8 + 12 unequal charges on the sphere S² with the Gaussian core exp(−3r²)

20 classical particles lie on the unit sphere in ℝ³: 8 of kind A with charge q = 1 and 12 of kind B with charge q = 6. A pair at chord distance r has the energy qq′ times exp(−3r²). Enclose the lowest total energy E₀.

Bounds are rounded outwards (lower ones down, upper ones up). Unless stated otherwise, gaps come from the printed bounds.

With t = x·y = 1 − r²/2, two unit charges have f(t) = exp(6t − 6). The zonal polynomials of S² are P₁ = t, P₂ = (3t² − 1)/2, P₃ = (5t³ − 3t)/2, P₄ = (35t⁴ − 30t² + 3)/8, … By the addition theorem, Σ_ij z_i z_j P_k(t_ij) ≥ 0 for any weights z.

First take z = q. Then any h = Σ c_k P_k ≤ f with c₁, c₂, … ≥ 0 gives E₀ ≥ [6400c₀ − 440h(1)]/2, as Σq = 80 and Σq² = 440. That is the Delsarte–Yudin problem for M = 160/11 ≈ 14.545 equal particles. If their low multipoles vanished, a particle's partners would have Σ t^j = M⟨t^j⟩ − 1, with the uniform average ⟨t^j⟩, that is −1, 3.8485, −1, 1.9091, −1, 1.0779, … The best h of degree m touches f at the nodes t of their Gauss or Radau rule, with weights w, and proves 220 Σ w f. The table uses the unrounded t and w.
m | t (w) | f(t) | lower bound
1 | −0.074 (13.55) | 0.001592 | 4.7
2 | −1 (3.32), 0.227 (10.22) | 6.144×10⁻⁶, 0.009680 | 21.7
3 | −0.623 (6.5), 0.433 (7.04) | 5.895×10⁻⁵, 0.03340 | 51.8
4 | −1 (1.37), −0.392 (6.48), 0.511 (5.69) | 6.144×10⁻⁶, 0.0002365, 0.05310 | 66.8
5 | −0.844 (2.88), −0.237 (5.57), 0.540 (5.09) | 1.570×10⁻⁵, 0.0005964, 0.06334 | 71.71

A single h touches f at the same t for all pairs, whatever their charges. Instead give pairs of the kinds a and b their own h_ab = c_ab + Σ G_k[a, b] P_k ≤ f. If the matrices G_k are positive semidefinite, each multipole term T_k = ½ Σ_ij q_i q_j G_k[a_i, a_j] P_k(t_ij) is nonnegative, and E is a constant plus Σ_pairs qq′(f − h_ab) + Σ T_k. A certificate of degree 4, checked in interval arithmetic, is
h_AA = 0.05324 + 0.1967 P₁ + 0.2178 P₂ + 0.1883 P₃ + 0.1139 P₄
h_AB = 0.05629 + 0.1517 P₁ + 0.1618 P₂ + 0.1175 P₃ + 0.051 P₄
h_BB = 0.04738 + 0.117 P₁ + 0.1202 P₂ + 0.0769 P₃ + 0.0263 P₄
The G_k pass an exact positivity test, with determinants 1.0×10⁻⁶, 3.2×10⁻⁷, 0.00067, 0.00039. The constant is qq′c_ab for each pair, less ½q² Σ_k G_k[a, a] for each particle:
E₀ ≥ 28 × 0.05324 + 576 × 0.05629 + 2376 × 0.04738 − 4 × 0.7167 − 216 × 0.3404 = 70.09544.

Semidefinite programs give the best certificates. The middle columns are the dual optimum's nearest shell with at least 0.05 partners, as t (partners), and are uncertified.
degree | A around A | A around B | B around B | lower bound | seconds
1 | 0.036 (7) | −0.025 (8) | −0.087 (11) | 4.8 | 0.09
2 | 0.384 (6.26) | 0.296 (5.84) | 0.208 (8.36) | 22.3 | 0.1
4 | 0.769 (6.1) | 0.602 (2.62) | 0.478 (4.91) | 70.15 | 0.2
5 | 0.858 (5.84) | 0.622 (2.08) | 0.503 (4.56) | 76.04 | 0.2
7 | 0.92 (3.77) | 0.623 (2.06) | 0.502 (4.57) | 76.63 | 0.4
12 | 1 (1.08) | 0.609 (1.93) | 0.511 (4.46) | 77.17 | 0.7
20 | 1 (0.98) | 0.61 (1.93) | 0.511 (4.46) | 77.17 | 1.2

The best of 800 numerical descents has its nearest pairs in these ranges (up to four in a row).
pairs | t (partners) | energy of all such pairs
A around A | 1 (1), 0.83 to 0.81 (3), 0.43 (2), −0.13 (1) | 8.40
A around B | 0.71 to 0.61 (2), 0.21 (0.33), 0.14 (0.33), 0.08 to 0.01 (1) | 20.31
B around B | 0.56 to 0.39 (4.5), −0.01 to −0.07 (0.5), −0.24 to −0.44 (3.5), −0.54 (0.67) | 49.53
So 77.17 ≤ E₀ ≤ 78.24. Relative to the upper bound, the gap is 8.3% with a single h of degree 5, and with matrices 94% at degree 1, 71% at 2, 10% at 4, 2.8% at 5, 2.1% at 7, 1.4% at 12 and 1.4% at 20.

From unrounded values, the last gap comes from f − h on BB pairs (34%), f − h on AB pairs (23%), T₆ (8%), T₄ (8%) and other terms, each no larger (27% in all). In the degree-20 certificate, the top eigenvectors of G₁, G₂, …, times the charges, weight a B 4.83, 4.7, 4.26, 3.75, 2.44, 0.35, −0.55, −3.17 times as much as an A, against the charge ratio 6.